Exactly solvable pieces for the mixed-spin (5/2, 3/2) Heisenberg model on the three-dimensional Lieb lattice

Spins 5/2 (A sites) and 3/2 (B sites) sit on the infinite three-dimensional Lieb lattice (a simple cubic lattice with an extra site on every bond). Its 3D cell has four sites (A, B1 to B3), and B1(0,1,0) is B1 shifted by (0,1,0) cells. Each cell's six bonds are equivalent, with J = 1: A–B1, A–B1(0,1,0), A–B2, A–B2(0,0,1), A–B3, A–B3(−1,0,0).
H = Σ J Sᵢ·Sⱼ counts each bond once, with ħ = 1. Bound the ground-state energy per site, e.

Decimal bounds are rounded outwards (lower ones down, upper ones up). Gaps and percentages come from the printed numbers.

Let c be the mean of ⟨S·S⟩ over the bonds. There are 3/2 bonds per site, so e = (3/2)c. An operator inequality on a small piece, averaged over its symmetry copies, constrains c in any state. Minimizing e under such constraints gives a lower bound. A piece's sites are numbered as listed, and a sum of spins shares its letter with its quantum number.

Single bonds allow −21/4 ≤ c ≤ 15/4 for spins 3/2 and 5/2, so e ≥ −63/8, with the optimum c = −21/4.

Stars.
(a) On the six-arm star {A, B1, B2, B3, B1(0,1,0), B2(0,0,1), B3(−1,0,0)}, K = S₂+…+S₇ and T = S₁+K give S₁·K = (1/2)T(T+1) − (1/2)K(K+1) − 35/8, with minimum −25 at (K, T) = (9, 13/2) (next −45/2 at (8, 11/2), then −20 at (7, 9/2)). Its six bonds give 6c ≥ −25, which the last optimum's −63/2 violates.
By (a), e = (1/4)(6c) ≥ −25/4, now at c = −25/6.

Trial states give upper bounds.
Put B1, B2 and B3 down and A up in every cell. Then 6 of 6 bonds are antiparallel, so c = −15/4 and e ≤ −45/8 = −5.625.
On each antiparallel bond, with i up and j down, now apply exp(−2iθ SˣᵢSʸⱼ), and write s = sin θ, u = cos θ. These gates commute, and a partner of spin S shortens a site's mean spin by u^(2S). Summing 2S over a site's partners gives m = 18 (A) and 10 (B1, B2, B3). With g = uᵐ⁻¹, a gated bond's ⟨S·S⟩ is multiplied by gᵢgⱼ + s(gᵢ + gⱼ):
  c = −(15/4)u²⁶ − (15/4)su⁹ − (15/4)su¹⁷
At s = 0.07, c ≈ −4.02655 and e ≤ −6.0398.

Each row keeps the pieces above it, except in the last column. Gaps run from the exact fractions above to the −6.0398 of the gated state, relative to its magnitude.
pieces added | inequalities kept for these pieces (the strongest for each left side) | e ≥ | gap | e ≥ from these and single bonds
single bonds | 2 | −7.8750 | 30% | −7.8750
stars | 1 | −6.2500 | 3.5% | −6.2500

So −6.2500 ≤ e ≤ −6.0398.